A waveguide of width 2 with two bulges

x | 0 | 2 | 8 | 11 | 15 | 19
ceiling | 2 | 4 | 4 | 1 | 3 | 2
floor | 0 | 0 | 0 | 0 | 0 | 0

Two hard walls run straight between these heights, and level beyond them. Bound the eigenvalues λₙ of −∇² below the continuum.

Bounds are rounded outwards (lower ones down, upper ones up), and all levels with the potential V are rounded down. Gaps and percentages come from the printed numbers.

The continuum's edge is π²/4 = 2.467401. A cross-section of width w costs at least V = π²/w², so the lowest level of −f″ + Vf is a lower bound. Trial states f(x) times the local transverse ground state instead see W = V + (π²(a² + ab + b²)/3 + (a − b)²/4)/w², where a and b are the floor's and ceiling's slopes. So every level of −f″ + Wf is an upper bound (Born–Huang).

x | w | a, b | Ww²
0 to 2 | 2 to 4 | 0, 1 | 4π²/3 + 1/4 = 13.41
2 to 8 | 4 | 0, 0 | π² = 9.870
8 to 11 | 4 to 1 | 0, −1 | 4π²/3 + 1/4 = 13.41
11 to 15 | 1 to 3 | 0, 1/2 | 13π²/12 + 1/16 = 10.75
15 to 19 | 3 to 2 | 0, −1/4 | 49π²/48 + 1/64 = 10.09

At the energy edge − κ², the solution that decays on the left starts with f′/f = κ. By Sturm, a level lies lower exactly if f has a node or ends with f′/f < −κ. In unit steps, integrate with each step's least V at κ = 1.4, and with its largest W at κ = 1.3. The integration carries unrounded values.

to x | w there | least V | f′/f | largest W | f′/f
1 | 3 | 1.097 | 0.871 | 3.352 | 1.591
2 | 4 | 0.617 | 0.530 | 1.490 | 0.946
3 | 4 | 0.617 | 0.421 | 0.617 | 0.388
4 | 4 | 0.617 | 0.374 | 0.617 | 0.155
5 | 4 | 0.617 | 0.353 | 0.617 | −0.013
6 | 4 | 0.617 | 0.342 | 0.617 | −0.185
7 | 4 | 0.617 | 0.336 | 0.617 | −0.441
8 | 4 | 0.617 | 0.334 | 0.617 | −1.145
9 | 3 | 0.617 | 0.332 | 1.490 | −8.4
10 | 2 | 1.097 | 0.647 | 3.352 | node
11 | 1 | 2.467 | 1.339 | 13.409 | –
12 | 3/2 | 4.386 | 1.955 | 10.755 | –
13 | 2 | 2.467 | 1.428 | 4.780 | –
14 | 5/2 | 1.579 | 1.078 | 2.689 | –
15 | 3 | 1.097 | 0.825 | 1.721 | –
16 | 11/4 | 1.097 | 0.780 | 1.334 | –
17 | 5/2 | 1.305 | 0.873 | 1.615 | –
18 | 9/4 | 1.579 | 1.013 | 1.993 | –
19 | 2 | 1.950 | 1.183 | 2.523 | –

The first ends above −1.4 with no node, so no level is below 0.5074. The second has a node, so λ₁ ≤ 0.7775. These and finer steps give these levels, where with V only the first is a bound:

step | levels with V | with W
1 | 0.7067, 0.9705, 1.387, 1.444, 1.919, 2.113, 2.46312 | 0.7714, 1.219, 1.867, 1.906
1/4 | 0.7209, 1.023, 1.491, 1.549, 2.068, 2.264 | 0.7525, 1.144, 1.697, 1.736, 2.4135, 2.4275
1/32 | 0.7257, 1.040, 1.526, 1.585, 2.118, 2.310 | 0.7481, 1.126, 1.656, 1.696, 2.351, 2.3863

Cutting off a lead 1.5 widths down with a Robin wall of coefficient κ leaves a tail that costs at least its threshold minus κ². So λₙ is at least the smaller of that and the cut region's n-th level, which finite elements bound by Lehmann–Goerisch. The same functions, with tails that decay at the rate κ, give upper bounds. Binding is the edge minus the upper bound.

n | κ | lower | upper | binding/edge | gap/binding
1 | 1.312 | 0.743484 | 0.743485 | 69.9% | 5.8×10⁻⁵%
2 | 1.166 | 1.10691 | 1.10692 | 55.1% | 0.00074%
3 | 0.9123 | 1.63493 | 1.63494 | 33.7% | 0.0012%
4 | 0.9051 | 1.64789 | 1.64790 | 33.2% | 0.0012%
5 | 0.48 | 2.23687 | 2.23689 | 9.34% | 0.0087%
6 | 0.3168 | 2.36697 | 2.36699 | 4.07% | 0.020%

Neumann cuts at x = 0 and 19 leave level 7 at or above 2.601, so exactly six levels lie below the edge. Of the binding energies of the first six, in steps of 1/32, V gives 101%, 105%, 113%, 108%, 152% and 157%, and W gives 100%, 99%, 97%, 94%, 50% and 81%.